Four spins coupled to two boson modes

X and Z are Pauli matrices, a string is a product of them, and a₁ and a₂ annihilate bosons. Enclose the lowest eigenvalue E₀ of
  (a) H = Z₃Z₄ − 4X₁ − 4X₂ − X₃ − X₄ + a₁†a₁ + (a₁ + a₁†)(Z₁ + Z₂ + Z₃ + Z₄) + 4a₂†a₂ + (a₂ + a₂†)(2Z₁ + Z₃)
  (b) H = −Z₃Z₄ − 3X₁ − 4X₂ − X₃ − 2X₄ + 4a₁†a₁ + (a₁ + a₁†)(Z₁ + Z₂ + Z₃ + 2Z₄) + a₂†a₂ + (a₂ + a₂†)(Z₁ + Z₃)
  (c) H = −Z₃Z₄ − 4X₁ − 4X₂ − 2X₃ − X₄ + a₁†a₁ + (a₁ + a₁†)(Z₁ + Z₂ + Z₃ + Z₄) + 2a₂†a₂ + (a₂ + a₂†)(Z₁ + 2Z₃)

Bounds are rounded outwards (lower ones down, upper ones up). Percentages come from the rounded numbers as printed.

(a) A mode of frequency ω that couples to a spin operator Q has ωa†a + (a + a†)Q = ω(a + Q/ω)†(a + Q/ω) − Q²/ω. The first term is nonnegative, and is dropped. Here Q²/ω is
  (Z₁ + Z₂ + Z₃ + Z₄)²/1 = 4 + 2Z₁Z₂ + 2Z₁Z₃ + 2Z₁Z₄ + 2Z₂Z₃ + 2Z₂Z₄ + 2Z₃Z₄, for a₁
  (2Z₁ + Z₃)²/4 = 5/4 + Z₁Z₃, for a₂
so H ≥ −21/4 + K, with K = −Z₃Z₄ − 4X₁ − 4X₂ − X₃ − X₄ − 2Z₁Z₂ − 3Z₁Z₃ − 2Z₁Z₄ − 2Z₂Z₃ − 2Z₂Z₄. On any set of mutually anticommuting strings P, Σ⟨P⟩² ≤ 1, because the operator Σ⟨P⟩P has the mean Σ⟨P⟩² and squares to that same number. These inequalities can be added with weights. The weighted sets
  1 × {X₁, Z₁Z₂}
  1 × {X₂, Z₁Z₂}
  3 × {X₁, Z₁Z₃}
  2 × {X₂, Z₂Z₃}
  1 × {X₁, Z₁Z₄}
  1 × {X₄, Z₁Z₄}
  2 × {X₂, Z₂Z₄}
  1 × {Z₃Z₄, X₃}
add up to ⟨Z₃Z₄⟩² + 5⟨X₁⟩² + 5⟨X₂⟩² + ⟨X₃⟩² + ⟨X₄⟩² + 2⟨Z₁Z₂⟩² + 3⟨Z₁Z₃⟩² + 2⟨Z₁Z₄⟩² + 2⟨Z₂Z₃⟩² + 2⟨Z₂Z₄⟩² ≤ 12. By Cauchy–Schwarz, with each squared coupling divided by its coefficient in that sum,
  ⟨K⟩² ≤ 12·(1 + 16/5 + 16/5 + 1 + 1 + 4/2 + 9/3 + 4/2 + 4/2 + 4/2) = 1224/5,
so E₀ ≥ −20.8961.

For an upper bound, give the spins (⟨Z⟩, ⟨X⟩) = (0.96, 0.28), (0.8, 0.6), (1, 0), (0.96, 0.28), so that ⟨Q⟩ is 3.72 for a₁ and 2.92 for a₂. A coherent state with a = −⟨Q⟩/ω adds −⟨Q⟩²/ω, and ⟨H⟩ = 0.96 − 4·0.28 − 4·0.6 − 0.28 − 13.8384 − 0.25·8.5264 = −18.81.

Hence −20.8961 ≤ E₀ ≤ −18.81, a gap of 11% of the trial energy's depth below the mean over all spin states with no bosons (at 0).

(b) Here Q²/ω is
  (Z₁ + Z₂ + Z₃ + 2Z₄)²/4 = 7/4 + (1/2)Z₁Z₂ + (1/2)Z₁Z₃ + Z₁Z₄ + (1/2)Z₂Z₃ + Z₂Z₄ + Z₃Z₄, for a₁
  (Z₁ + Z₃)²/1 = 2 + 2Z₁Z₃, for a₂
so H ≥ −15/4 + K, with K = −2Z₃Z₄ − 3X₁ − 4X₂ − X₃ − 2X₄ − (1/2)Z₁Z₂ − (5/2)Z₁Z₃ − Z₁Z₄ − (1/2)Z₂Z₃ − Z₂Z₄. The weighted sets
  3 × {X₂, Z₁Z₂}
  10 × {X₁, Z₁Z₃}
  3 × {X₂, Z₂Z₃}
  1 × {X₁, Z₁Z₄}
  3 × {X₄, Z₁Z₄}
  6 × {X₂, Z₂Z₄}
  4 × {Z₃Z₄, X₃}
  4 × {Z₃Z₄, X₄}
add up to 8⟨Z₃Z₄⟩² + 11⟨X₁⟩² + 12⟨X₂⟩² + 4⟨X₃⟩² + 7⟨X₄⟩² + 3⟨Z₁Z₂⟩² + 10⟨Z₁Z₃⟩² + 4⟨Z₁Z₄⟩² + 3⟨Z₂Z₃⟩² + 6⟨Z₂Z₄⟩² ≤ 34. By Cauchy–Schwarz,
  ⟨K⟩² ≤ 34·(4/8 + 9/11 + 16/12 + 1/4 + 4/7 + (1/4)/3 + (25/4)/10 + 1/4 + (1/4)/3 + 1/6) = 147067/924,
so E₀ ≥ −16.3660.

For an upper bound, give the spins (⟨Z⟩, ⟨X⟩) = (0.8, 0.6), (0.6, 0.8), (0.96, 0.28), (0.96, 0.28), so that ⟨Q⟩ is 4.28 for a₁ and 1.76 for a₂. Then ⟨H⟩ = −0.96·0.96 − 3·0.6 − 4·0.8 − 0.28 − 2·0.28 − 0.25·18.3184 − 3.0976 = −14.4388.

Hence −16.3660 ≤ E₀ ≤ −14.4388, a gap of 13% of the trial energy's depth below the mean over all spin states with no bosons (at 0).

(c) Here Q²/ω is
  (Z₁ + Z₂ + Z₃ + Z₄)²/1 = 4 + 2Z₁Z₂ + 2Z₁Z₃ + 2Z₁Z₄ + 2Z₂Z₃ + 2Z₂Z₄ + 2Z₃Z₄, for a₁
  (Z₁ + 2Z₃)²/2 = 5/2 + 2Z₁Z₃, for a₂
so H ≥ −13/2 + K, with K = −3Z₃Z₄ − 4X₁ − 4X₂ − 2X₃ − X₄ − 2Z₁Z₂ − 4Z₁Z₃ − 2Z₁Z₄ − 2Z₂Z₃ − 2Z₂Z₄. The weighted sets
  1 × {X₁, Z₁Z₂}
  2 × {X₂, Z₁Z₂}
  6 × {X₁, Z₁Z₃}
  3 × {X₂, Z₂Z₃}
  1 × {X₁, Z₁Z₄}
  2 × {X₄, Z₁Z₄}
  3 × {X₂, Z₂Z₄}
  4 × {Z₃Z₄, X₃}
add up to 4⟨Z₃Z₄⟩² + 8⟨X₁⟩² + 8⟨X₂⟩² + 4⟨X₃⟩² + 2⟨X₄⟩² + 3⟨Z₁Z₂⟩² + 6⟨Z₁Z₃⟩² + 3⟨Z₁Z₄⟩² + 3⟨Z₂Z₃⟩² + 3⟨Z₂Z₄⟩² ≤ 22. By Cauchy–Schwarz,
  ⟨K⟩² ≤ 22·(9/4 + 16/8 + 16/8 + 4/4 + 1/2 + 4/3 + 16/6 + 4/3 + 4/3 + 4/3) = 693/2,
so E₀ ≥ −13/2 − 3√154/2 ≥ −25.1146.

For an upper bound, give the spins (⟨Z⟩, ⟨X⟩) = (0.96, 0.28), (0.8, 0.6), (1, 0), (1, 0), so that ⟨Q⟩ is 3.76 for a₁ and 2.96 for a₂. Then ⟨H⟩ = −1 − 4·0.28 − 4·0.6 − 14.1376 − 0.5·8.7616 = −23.0384.

Hence −25.1146 ≤ E₀ ≤ −23.0384, a gap of 9.0% of the trial energy's depth below the mean over all spin states with no bosons (at 0).